A strict-correlation bound on the ground state of three electrons hopping on 10 sites of a honeycomb lattice

A finite lattice model has three spin-½ electrons, at most two per site. Along two unit vectors at 60°, the sites are A (1,0), B (2,0), C (0,1), D (2,1), E (3,1), F (0,2), G (1,2), H (3,2), J (1,3), K (2,3):

   A B
  C   D E
   F G   H
      J K

The Coulomb pair energy 100/r is rounded to w = 100, 58, 50, 38, 33, 29, 28 at squared distances r² = 1, 3, 4, 7, 9, 12, 13. A pair on one site has w = 150. An attraction −w to each of C, G and J (−150 on the site itself) gives the rounded site energies v = A −183, B −154, C −246, D −208, E −141, F −258, G −308, H −136, J −288, K −187. With n_i counting the particles on site i, the Hamiltonian is Ĥ = T + Σ v_i n_i + W, where W is the total repulsion and T hops with amplitude −t = −30 along the bonds AB, AC, BD, CF, DE, DG, EH, FG, GJ, HK, JK. E₀ is its lowest eigenvalue.

Bounds are rounded outwards (lower ones down, upper ones up). Gaps come from the printed numbers.

The pair energies are
    A   B   C   D   E   F   G   H   J   K
A 150 100 100  58  38  58  50  29  33  28
B     150  58 100  58  50  58  38  38  33
C         150  50  33 100  58  28  38  29
D             150 100  58 100  58  58  50
E                 150  38  58 100  50  58
F                     150 100  33  58  38
G                         150  50 100  58
H                             150  58 100
J                                 150 100
K                                     150

Upper bounds. Without hopping, the best configuration (list of occupied sites) is CGJ, with repulsion 58 + 38 + 100 = 196 and site energy −842, so E₀ ≤ −646. A trial vector from diagonalizing 450 states of least |S_z| gives E₀ ≤ −744.77, with ⟨n⟩ = A 0.14, B 0.02, C 0.70, D 0.12, E 0.01, F 0.23, G 0.83, H 0.01, J 0.82, K 0.11 (rounding makes them total 2.99). Gaps are relative to the 98.77 that hopping gains.

Lower bounds. For any potential u, Ĥ = (T + Σ (v_i + u_i) n_i) + (W − Σ u_i n_i). The first part describes free fermions, and is at least the sum of its lowest filled levels, which are rounded down here. The second is classical, and is at least its minimum over the 210 configurations.
1. Take u = 0. The filled levels sum to −2·344.61 − 291.00 = −980.22. The classical minimum is 120, at AFH (tied with AHJ, BCK and CEK). So E₀ ≥ −860.22 (gap 117%).
2. Take u = −v, which leaves bare hopping. The filled levels sum to −2·69.09 − 48.55 = −186.73. The classical minimum is 196 − 842 = −646, at CGJ. So E₀ ≥ −832.73 (gap 89%).
3. Take the mean field of the trial occupations, Σ_{j≠i} w_ij ⟨n_j⟩ + 75⟨n_i⟩, rounded and shifted: u = (34, 22, 39, 64, 7, 98, 94, 0, 68, 39). The filled levels sum to −2·261.55 − 231.91 = −755.01. The classical minimum is 174 − 230 = −56, at DFJ. So E₀ ≥ −811.01 (gap 67%).
4. Maximize over u, which is Kohn–Sham theory with the strictly correlated functional, and round: u = (6, 3, 24, 31, 3, 69, 98, 0, 60, 9). The filled levels sum to −2·269.11 − 249.18 = −787.40. The classical minimum is 149 − 135 = 14, at AFJ (tied with BFJ, CGH, CGJ, CGK, DFJ and EFJ). So E₀ ≥ −773.40 (gap 29%).

Before u is rounded, mixtures of the free ground states and of the classical minima share one density, A 0.15, B 0.03, C 0.69, D 0.12, E 0.01, F 0.31, G 0.69, H 0.01, J 0.86, K 0.13 (uncertified). The determinant of the filled levels is itself a trial state, with energy at most −731.9. The gap of 28.63 has two sources: the trial vector lies 8.02 above step 4's sum of levels and 20.61 above its classical minimum. Eight of the vector's likeliest configurations are
configuration | repulsion W | Σu | W − Σu above its minimum | probability
CGJ | 58 + 38 + 100 = 196 | 182 | 0 | 0.330
CGG | 58 + 58 + 150 = 266 | 220 | 32 | 0.081
AGJ | 50 + 33 + 100 = 183 | 164 | 5 | 0.066
FGJ | 100 + 58 + 100 = 258 | 227 | 17 | 0.062
CJJ | 38 + 38 + 150 = 226 | 144 | 68 | 0.058
CDJ | 50 + 38 + 58 = 146 | 115 | 17 | 0.051
CGK | 58 + 29 + 58 = 145 | 131 | 0 | 0.050
CFJ | 100 + 38 + 58 = 196 | 153 | 29 | 0.041

Changing the hopping, with u optimized anew and each gap relative to that hopping's gain:
t | E₀ ≥, with u = 0 | E₀ ≥, best u | E₀ ≤ | gap
2 | −784.5 | −650.56 | −646.71 | 542%
5 | −786.9 | −659.28 | −650.35 | 205%
20 | −821.5 | −722.84 | −698.86 | 45%
30 | −860.3 | −773.40 | −744.77 | 29%
50 | −954.8 | −881.98 | −848.61 | 16%
200 | −1813.7 | −1780.17 | −1734.52 | 4.2%